Positive kernels for the spin-1 chain with Ising couplings (1/3)^(r − 1), a transverse field, single-ion anisotropy and short-range Ising bonds

Each site n ∈ ℤ has a spin Sₙ of length 1 (ħ = 1), and

H = Σₙ Σᵣ J(r) SˣₙSˣₙ₊ᵣ + Σₙ [−Sᶻₙ + (Sᶻₙ)² + 0.5 SˣₙSˣₙ₊₁],

with J(r) = (1/3)^(r − 1) for every r ≥ 1. Bound the ground-state energy per site, e, with no cut-off on the range.

Bounds are rounded outwards (lower ones down, upper ones up), and each term of a lower bound is rounded down. Gaps and percentages come from the printed numbers.

For a block of ℓ adjacent spins with total spin T, let Q(ℓ) = (Tˣ)² ≥ 0. Summed over positions, it holds each pair at distance r < ℓ with weight 2(ℓ − r), and each (Sˣₙ)² with weight ℓ. Since J = 1, 1/3, 1/9, 1/27, 1/81, 1/243, … is convex, the numbers a(ℓ) = [J(ℓ − 1) − 2J(ℓ) + J(ℓ + 1)]/2 are positive: a(4) = 2/81, a(5) = 2/243, a(6) = 2/729, a(7) = 2/2187, …. Per site, the sum of a(ℓ)Q(ℓ) over ℓ ≥ 4 is ½G(0) (Sˣₙ)² + Σᵣ G(r) SˣₙSˣₙ₊ᵣ, where G equals J for r ≥ 3 and continues inwards along a straight line, G(2) = 5/27, G(1) = 7/27 and G(0) = 1/3. G is called a positive kernel because this operator is nonnegative.

Taking that operator out of H leaves J − G = 20/27 at r = 1 and 4/27 at r = 2, the short-range terms, and the self-energy −(1/6) (Sˣₙ)². This is the sum of the translates of

K = (67/108) (Sˣ₁Sˣ₂ + Sˣ₂Sˣ₃) + (4/27) Sˣ₁Sˣ₃ − (1/3) (Sᶻ₁ + Sᶻ₂ + Sᶻ₃) + (1/3) [(Sᶻ₁)² + (Sᶻ₂)² + (Sᶻ₃)²] − (1/18) [(Sˣ₁)² + (Sˣ₂)² + (Sˣ₃)²],

and so at least K's lowest level per site. The sectors of K begin at −0.967 for even parity of the number of steps down from all spins up and −0.96963 for odd. So e ≥ −0.9697.

A matrix-product state of bond dimension 16, with blocks of over 49 spins bounded piecewise by Cauchy–Schwarz, gives e ≤ −0.93521. It has ⟨Q(4)⟩ = 0.24, ⟨Q(5)⟩ = 1.19, ⟨Q(6)⟩ = 0.35, ⟨Q(7)⟩ = 1.30 and ⟨Q(12)⟩ = 0.70. Its Σ a(ℓ)⟨Q(ℓ)⟩ over 4 ≤ ℓ ≤ 49 is 0.018, which is 52% of the gap from −0.93521 down to −0.9697.

Using only blocks with ℓ ≥ 6 gives G(0), …, G(4) ≈ 0.053498, 0.0453, 0.0370, 0.0288, 0.02058, so J − G ≈ 0.9547, 0.2963, 0.0823, 0.0165. Sharing each remaining term unevenly among its copies on five spins gives

K = 0.22 Sˣ₁Sˣ₂ + 0.51 Sˣ₂Sˣ₃ + 0.4947 Sˣ₃Sˣ₄ + 0.23 Sˣ₄Sˣ₅ + 0.09 Sˣ₁Sˣ₃ + 0.1163 Sˣ₂Sˣ₄ + 0.09 Sˣ₃Sˣ₅ + 0.04115 Sˣ₁Sˣ₄ + 0.04115 Sˣ₂Sˣ₅ + 0.0165 Sˣ₁Sˣ₅ − 0.3 Sᶻ₂ − 0.4 Sᶻ₃ − 0.3 Sᶻ₄ + 0.04 (Sᶻ₁)² + 0.28 (Sᶻ₂)² + 0.36 (Sᶻ₃)² + 0.28 (Sᶻ₄)² + 0.04 (Sᶻ₅)² + 0.16 (Sˣ₁)² − 0.09 (Sˣ₂)² − 0.1667 (Sˣ₃)² − 0.09 (Sˣ₄)² + 0.16 (Sˣ₅)².

The sectors of K begin at −0.938464 for even parity and −0.938502 for odd. So e ≥ −0.9386 − 0.0003 (rounding of the couplings) = −0.9389.

Below, couplings that fit in a cluster are bounded by minimizing over density matrices with equal left and right marginals. The longer ones are each set to their least value, −J(r), or absorbed in a kernel that equals J at those distances. It is the straight line, or an optimized one that may hold any squares of weighted sums of 25 adjacent spins. A gap is the distance to −0.93521 as a fraction of that bound's depth below the infinite-temperature energy of 2/3.

spins | ΣJ beyond the cluster | bond by bond | gap | straight line | gap | optimized | gap | its time
3 | 0.17 | −1.030 | 5.9% | −0.956 | 1.3% | −0.9433 | 0.51% | 0.08 s
4 | 0.056 | −1.016 | 5.0% | −0.948 | 0.80% | −0.9384 | 0.20% | 0.1 s
5 | 0.019 | −0.946 | 0.67% | −0.9378 | 0.16% | −0.93604 | 0.052% | 3 s

Altogether −0.93604 ≤ e ≤ −0.93521. The lower bound comes from the table's optimized entry for five spins, by a separate certificate that is not printed. On five spins the optimized kernel leaves a gap of 0.00083, 13 times smaller than the 0.01079 from bounding far bonds one by one. The kernels there, and the uncertified means of SˣₙSˣₙ₊ᵣ, are:

r | J | straight-line G | optimized G | mean with the optimized G | in the trial state
0 | – | 0.053 | 0.025 | – | –
1 | 1.0 | 0.045 | 0.010 | −0.893 | −0.894
2 | 0.33 | 0.037 | 0.004 | 0.891 | 0.892
3 | 0.11 | 0.029 | 0.003 | −0.891 | −0.892
4 | 0.037 | 0.021 | 0.006 | 0.890 | 0.892